Casimir bounds for a Heisenberg magnet in a field on a graph of five sites and seven bonds

Site i has spin sᵢ and spin vector Sᵢ (ħ = 1). Enclose the lowest eigenvalue E₀ of
  (a) H = 4S₁·S₂ + 4S₁·S₃ + 3S₁·S₄ + 4S₂·S₃ + 3S₂·S₄ + 3S₃·S₄ + S₄·S₅ − 13Σᵢ Sᵢᶻ, with all spins 3/2
  (b) H = 2S₁·S₂ + 2S₁·S₃ + 3S₁·S₄ + 2S₂·S₃ + 3S₂·S₄ + 3S₃·S₄ + 2S₄·S₅ − 7Σᵢ Sᵢᶻ, with all spins 1

Bounds are rounded outwards (lower ones down, upper ones up). Percentages come from the rounded numbers as printed.

(a) Giving each term its own lowest eigenvalue, E₀ ≥ −180. Larger blocks can do better, and the addition of angular momenta solves some of them.

Two groups of sites whose spins add up to p and q have, at total spin S, a scalar product of at least [S(S+1) − p(p+1) − q(q+1)]/2. When a block's field μ equals one of its allowed values of S, S(S+1)/2 − μS is least there. Allowing single bonds to take shares of the field, write H as the sum of the left sides in
  10(−S₅ᶻ) ≥ −15
  (5/2)[S₁·S₂ − (S₁ + S₂)ᶻ] ≥ (5/2)[(2 − 2·(15/4))/2 − 1] = −75/8
  (3/2)[S₁·S₂ − 2(S₁ + S₂)ᶻ] ≥ (3/2)[(6 − 2·(15/4))/2 − 4] = −57/8
  (7/2)[S₁·S₃ − (S₁ + S₃)ᶻ] ≥ (7/2)[(2 − 2·(15/4))/2 − 1] = −105/8
  (1/2)[S₁·S₃ − 2(S₁ + S₃)ᶻ] ≥ (1/2)[(6 − 2·(15/4))/2 − 4] = −19/8
  3[S₁·S₄ − (S₁ + S₄)ᶻ] ≥ 3[(2 − 2·(15/4))/2 − 1] = −45/4
  (7/2)[S₂·S₃ − (S₂ + S₃)ᶻ] ≥ −105/8
  (1/2)[S₂·S₃ − 2(S₂ + S₃)ᶻ] ≥ −19/8
  3[S₂·S₄ − (S₂ + S₄)ᶻ] ≥ −45/4
  2[S₃·S₄ − (S₃ + S₄)ᶻ] ≥ 2[(2 − 2·(15/4))/2 − 1] = −15/2
  S₃·S₄ − 2(S₃ + S₄)ᶻ ≥ (6 − 2·(15/4))/2 − 4 = −19/4
  S₄·S₅ − 3(S₄ + S₅)ᶻ ≥ (12 − 2·(15/4))/2 − 9 = −27/4
The shared terms add up: −10 − 1·3 = −13 for S₅ᶻ; 5/2 + 3/2 = 4 for S₁·S₂; −5/2 − (3/2)·2 − 7/2 − (1/2)·2 − 3 = −13 for S₁ᶻ, S₂ᶻ; 7/2 + 1/2 = 4 for S₁·S₃, S₂·S₃; −7/2 − (1/2)·2 − 7/2 − (1/2)·2 − 2 − 1·2 = −13 for S₃ᶻ; −3 − 3 − 2 − 1·2 − 1·3 = −13 for S₄ᶻ; 2 + 1 = 3 for S₃·S₄. So E₀ ≥ −104. Allowing stars (a site with some of its neighbours) gains nothing.

Over all pairs of a group with total spin S, Σ Sᵢ·Sⱼ = [S(S+1) − Σ sᵢ(sᵢ+1)]/2. Allowing fully connected groups, write H as the sum of the left sides in
  10(−S₅ᶻ) ≥ −15
  S₄·S₅ − 3(S₄ + S₅)ᶻ ≥ −27/4
  (1/2)[S₁·S₂ + S₁·S₃ + S₂·S₃ − (5/2)(S₁ + S₂ + S₃)ᶻ] ≥ (1/2)[(35/4 − 3·(15/4))/2 − 25/4] = −15/4
  (1/2)[S₁·S₂ + S₁·S₃ + S₂·S₃ − (7/2)(S₁ + S₂ + S₃)ᶻ] ≥ (1/2)[(63/4 − 3·(15/4))/2 − 49/4] = −5
  2[S₁·S₂ + S₁·S₃ + S₁·S₄ + S₂·S₃ + S₂·S₄ + S₃·S₄ − 3(S₁ + S₂ + S₃ + S₄)ᶻ] ≥ 2[(12 − 4·(15/4))/2 − 9] = −21
  S₁·S₂ + S₁·S₃ + S₁·S₄ + S₂·S₃ + S₂·S₄ + S₃·S₄ − 4(S₁ + S₂ + S₃ + S₄)ᶻ ≥ (20 − 4·(15/4))/2 − 16 = −27/2
Here −10 − 1·3 = −13 for S₅ᶻ; −1·3 − 2·3 − 1·4 = −13 for S₄ᶻ; 1/2 + 1/2 + 2 + 1 = 4 for S₁·S₂, S₁·S₃, S₂·S₃; −(1/2)·(5/2) − (1/2)·(7/2) − 2·3 − 1·4 = −13 for S₁ᶻ, S₂ᶻ, S₃ᶻ; 2 + 1 = 3 for S₁·S₄, S₂·S₄, S₃·S₄. So E₀ ≥ −65. Allowing bipartite blocks (two groups with every bond between them) gains nothing.

For an upper bound, take the state with
  the singlet S₁·S₂ = −15/4
  S₃ᶻ = S₄ᶻ = S₅ᶻ = 3/2
A bond between separate factors of the state gives ⟨Sᵢᶻ⟩⟨Sⱼᶻ⟩. This gives ⟨H⟩ = 4·(−15/4) + 3·(3/2)·(3/2) + (3/2)·(3/2) − 13·(9/2) = −129/2 = −64.5.

Hence −65 ≤ E₀ ≤ −64.5, a gap of 0.78% of the trial energy's depth below the spectrum's mean (at 0). Numerically (uncertified) E₀ ≈ −64.5000, so the lower bound has all of the slack.

(b) Term by term, E₀ ≥ −69.

If the spins of two groups of sites add up to p ≥ q, the scalar product of their spin vectors is at least −q(p + 1). Allowing single bonds to take shares of the field, write H as the sum of the left sides in
  5(−S₅ᶻ) ≥ −5
  2[S₁·S₂ − (S₁ + S₂)ᶻ] ≥ 2[(2 − 2·2)/2 − 1] = −4
  2[S₁·S₃ − (S₁ + S₃)ᶻ] ≥ −4
  3[S₁·S₄ − (S₁ + S₄)ᶻ] ≥ 3[(2 − 2·2)/2 − 1] = −6
  2[S₂·S₃ − 2(S₂ + S₃)ᶻ] ≥ 2[(6 − 2·2)/2 − 4] = −6
  2S₂·S₄ ≥ −2·1·2 = −4
  S₂·S₄ − (S₂ + S₄)ᶻ ≥ (2 − 2·2)/2 − 1 = −2
  2S₃·S₄ ≥ −4
  S₃·S₄ − (S₃ + S₄)ᶻ ≥ −2
  2[S₄·S₅ − (S₄ + S₅)ᶻ] ≥ −4
Here −5 − 2 = −7 for S₅ᶻ; −2 − 2 − 3 = −7 for S₁ᶻ; −2 − 2·2 − 1 = −7 for S₂ᶻ, S₃ᶻ; −3 − 1 − 1 − 2 = −7 for S₄ᶻ; 2 + 1 = 3 for S₂·S₄, S₃·S₄. So E₀ ≥ −41.

Allowing stars, write H as the sum of the left sides in
  3(−S₅ᶻ) ≥ −3
  2[S₁·S₂ − (S₁ + S₂)ᶻ] ≥ −4
  2[S₁·S₃ − (S₁ + S₃)ᶻ] ≥ −4
  (1/3)[S₁·S₄ − (S₁ + S₄)ᶻ] ≥ (1/3)[(2 − 2·2)/2 − 1] = −2/3
  2[S₂·S₃ − (S₂ + S₃)ᶻ] ≥ −4
  (1/3)[S₂·S₄ − (S₂ + S₄)ᶻ] ≥ −2/3
  (1/3)[S₃·S₄ − (S₃ + S₄)ᶻ] ≥ −2/3
  S₄·(S₁ + S₃) − 2(S₁ + S₃ + S₄)ᶻ ≥ (6 − 2 − 6)/2 − 4 = −5
  (1/3)[S₄·(S₁ + S₅) − 2(S₁ + S₄ + S₅)ᶻ] ≥ (1/3)[(6 − 2 − 6)/2 − 4] = −5/3
  (4/3)[S₄·(S₂ + S₅) − 2(S₂ + S₄ + S₅)ᶻ] ≥ (4/3)[(6 − 2 − 6)/2 − 4] = −20/3
  (1/3)[S₄·(S₃ + S₅) − 2(S₃ + S₄ + S₅)ᶻ] ≥ −5/3
  (4/3)S₄·(S₁ + S₂ + S₃) ≥ −(4/3)·1·4 = −16/3
Here −3 − (1/3)·2 − (4/3)·2 − (1/3)·2 = −7 for S₅ᶻ; −2 − 2 − 1/3 − 1·2 − (1/3)·2 = −7 for S₁ᶻ, S₃ᶻ; −2 − 2 − 1/3 − (4/3)·2 = −7 for S₂ᶻ; 1/3 + 1 + 1/3 + 4/3 = 3 for S₁·S₄, S₃·S₄; −1/3 − 1/3 − 1/3 − 1·2 − (1/3)·2 − (4/3)·2 − (1/3)·2 = −7 for S₄ᶻ; 1/3 + 4/3 + 4/3 = 3 for S₂·S₄; 1/3 + 4/3 + 1/3 = 2 for S₄·S₅. So E₀ ≥ −112/3 ≥ −37.3334.

Allowing fully connected groups, write H as the sum of the left sides in
  (76/25)(−S₅ᶻ) ≥ −76/25
  (3/50)[S₄·(S₁ + S₅) − 2(S₁ + S₄ + S₅)ᶻ] ≥ (3/50)[(6 − 2 − 6)/2 − 4] = −3/10
  (3/50)[S₄·(S₂ + S₅) − 2(S₂ + S₄ + S₅)ᶻ] ≥ −3/10
  (3/50)[S₄·(S₃ + S₅) − 2(S₃ + S₄ + S₅)ᶻ] ≥ −3/10
  (2/5)[S₄·(S₁ + S₂ + S₅) − 3(S₁ + S₂ + S₄ + S₅)ᶻ] ≥ (2/5)[(12 − 2 − 12)/2 − 9] = −4
  (2/5)[S₄·(S₁ + S₃ + S₅) − 3(S₁ + S₃ + S₄ + S₅)ᶻ] ≥ −4
  (2/5)[S₄·(S₂ + S₃ + S₅) − 3(S₂ + S₃ + S₄ + S₅)ᶻ] ≥ −4
  (31/50)S₄·(S₁ + S₂ + S₃ + S₅) ≥ −(31/50)·1·5 = −31/10
  (12/25)[S₁·S₂ + S₁·S₃ + S₂·S₃ − 3(S₁ + S₂ + S₃)ᶻ] ≥ (12/25)[(12 − 3·2)/2 − 9] = −72/25
  (38/25)[S₁·S₂ + S₁·S₃ + S₁·S₄ + S₂·S₃ + S₂·S₄ + S₃·S₄ − 2(S₁ + S₂ + S₃ + S₄)ᶻ] ≥ (38/25)[(6 − 4·2)/2 − 4] = −38/5
Here −76/25 − (3/50)·2 − (3/50)·2 − (3/50)·2 − (2/5)·3 − (2/5)·3 − (2/5)·3 = −7 for S₅ᶻ; 3/50 + 2/5 + 2/5 + 31/50 + 38/25 = 3 for S₁·S₄, S₂·S₄, S₃·S₄; 3/50 + 3/50 + 3/50 + 2/5 + 2/5 + 2/5 + 31/50 = 2 for S₄·S₅; −(3/50)·2 − (3/50)·2 − (3/50)·2 − (2/5)·3 − (2/5)·3 − (2/5)·3 − (38/25)·2 = −7 for S₄ᶻ; −(3/50)·2 − (2/5)·3 − (2/5)·3 − (12/25)·3 − (38/25)·2 = −7 for S₁ᶻ, S₂ᶻ, S₃ᶻ; 12/25 + 38/25 = 2 for S₁·S₂, S₁·S₃, S₂·S₃. So E₀ ≥ −29.52. Allowing bipartite blocks gains nothing.

For an upper bound, take the state with
  S₁ + S₂ + S₃ + S₅ (spin 4) and S₄ coupled to spin 3 up, with scalar product −5 and ⟨S₁ᶻ⟩ = ⟨S₂ᶻ⟩ = ⟨S₃ᶻ⟩ = ⟨S₅ᶻ⟩ = 15/16, ⟨S₄ᶻ⟩ = −3/4
In a group of sites at its largest spin p, Sᵢ acts as sᵢ/p times the group's spin, and an inner bond gives sᵢsⱼ. The moments follow from a rule: if spins p and q are coupled to total spin S with Sᶻ = S, the first has the mean z component [S(S+1) + p(p+1) − q(q+1)]/(2S + 2). This gives ⟨H⟩ = 2 + 2 + 3·(−5/4) + 2 + 3·(−5/4) + 3·(−5/4) + 2·(−5/4) − 7·3 = −115/4 = −28.75.

Hence −29.52 ≤ E₀ ≤ −28.75, a gap of 2.7% of the trial energy's depth below the spectrum's mean (at 0). Numerically E₀ ≈ −28.8167, so the lower bound has 91% of the slack.